Hydrogen in a hard sphere with a rhombic field

In atomic units and without spin, H = ½p² − 1/r + 0.09(x² − y²) in the continuum ball r < 3, with ψ = 0 at its wall. Enclose E, the lowest level with L_z ≡ 0 mod 2, even parity in y and even parity in z. Levels are counted within that sector.

Bounds are rounded outwards (lower ones and floors down, upper ones up). Gaps come from the printed numbers.

Split off U = 0.09(x² − y²), which is at least −0.81 in the ball. The rest separates, and local energies bound its first levels:
level | orbital (m) | at least | with U = −0.81
1 | 1s | −0.424 | −1.234
2 | 2s | 1.111 | 0.301
3 | 3d (0) | 1.292 | 0.482
4 | 3d (2) | 1.292 | 0.482
5 | 5g (0) | 3.237 | 2.427

Try f = (3 − r)Y(0, 0), where Y(ℓ, m) are normalized spherical harmonics with Condon–Shortley signs, taken real and going as cos mφ.
  (x² − y²)Y(0, 0) = r²[(2√15/15)Y(2, 2)], and ⟨r²⟩ = 18/7.
With ⟨½p²⟩ = 5/9 and ⟨1/r⟩ = 5/6, E ≤ 5/9 − 5/6 ≤ −0.277, and the variance is 0.3140. Temple's bound E ≥ ⟨H⟩ − variance/(ρ − ⟨H⟩) needs a floor ρ under level 2 but above ⟨H⟩, and 0.301 is one.

To raise it, replace U by sU − 0.81(1 − s), so that every level rises with s. A floor ρ for one level then stays valid at larger s. There, each negative root of (H − ρ)v = μ(H − ρ)²v in a basis gives a floor ρ + 1/μ for one of the levels below (Lehmann). With 168 polynomials, and each s chosen beforehand from their Ritz values:
s | floor used | new floors, from level 1 | seconds, given the matrices
1 | 2.427 for level 5 | −0.430, 1.011, 1.232, 1.433 | 0.01
With ρ = 1.011 as the floor for level 2, the single function f gives about −0.2778 − 0.3140/1.289, so E ≥ −0.53. Four orthogonal functions, each normalized, do better:
function | row of H | row of H² | coefficient
(3 − r)Y(0, 0) | −0.278, 0.441, 0.144, 0 | 0.391, 0.512, 0.241, 0.174 | 20
(3 − r)(r − 3/2)Y(0, 0) | 0.441, 1.167, 0.153, 0.106 | 0.512, 3.146, 0.636, 0.952 | −2
r²(3 − r)Y(2, 2) | 0.144, 0.153, 1.500, 0.844 | 0.241, 0.636, 4.110, 9.960 | −3
r²(3 − r)(r − 21/10)Y(2, 2) | 0, 0.106, 0.844, 4.743 | 0.174, 0.952, 9.960, 43.991 | 1
That mixture has ⟨H⟩ ≈ −144.501/414 ≈ −0.349, ⟨H²⟩ ≈ 131.109/414 ≈ 0.317 and variance 0.195, so −0.50 ≤ E ≤ −0.34.

Lehmann's lower bound is Temple's for the best mixture. Here it and Ritz's upper bound use polynomials in r, x, y and z that vanish at the wall, and Δ ≈ 1.44 is the distance to level 2.
degree | functions | Lehmann from 0.301 | Lehmann from 1.011 | Ritz | gap/Δ | seconds, given the matrices
1 | 1 | −0.83 | −0.53 | −0.27 | 0.18 | 0.003
2 | 2 | −0.61 | −0.492 | −0.401 | 0.063 | 0.003
3 | 5 | −0.459 | −0.4330 | −0.4276 | 0.0038 | 0.004
4 | 8 | −0.4312 | −0.43018 | −0.42983 | 2.4e-4 | 0.005
5 | 14 | −0.43001 | −0.429936 | −0.429900 | 2.5e-5 | 0.004
7 | 30 | −0.42990652 | −0.42990621 | −0.42990603 | 1.3e-7 | 0.003

The best function has ⟨x² − y²⟩ ≈ −0.134 (f has 0), and its largest weights are 0.9964 on Y(0, 0), 0.0035 on Y(2, 2), 1.6e-5 on Y(2, 0), 6.9e-6 on Y(4, 4) and 2.0e-7 on Y(4, 0) (uncertified).

Scaling the applied field:
factor | steps in s | level 2's floor before | after | lower | upper
0.1 | 0 | 1.030 | 1.030 | −0.42403 | −0.42402
0.3 | 1 | 0.868 | 1.021 | −0.42450 | −0.42449
0.7 | 1 | 0.544 | 1.057 | −0.42686 | −0.42685
1 | 1 | 0.301 | 1.011 | −0.42991 | −0.42990
1.3 | 1 | 0.058 | 0.958 | −0.43411 | −0.43410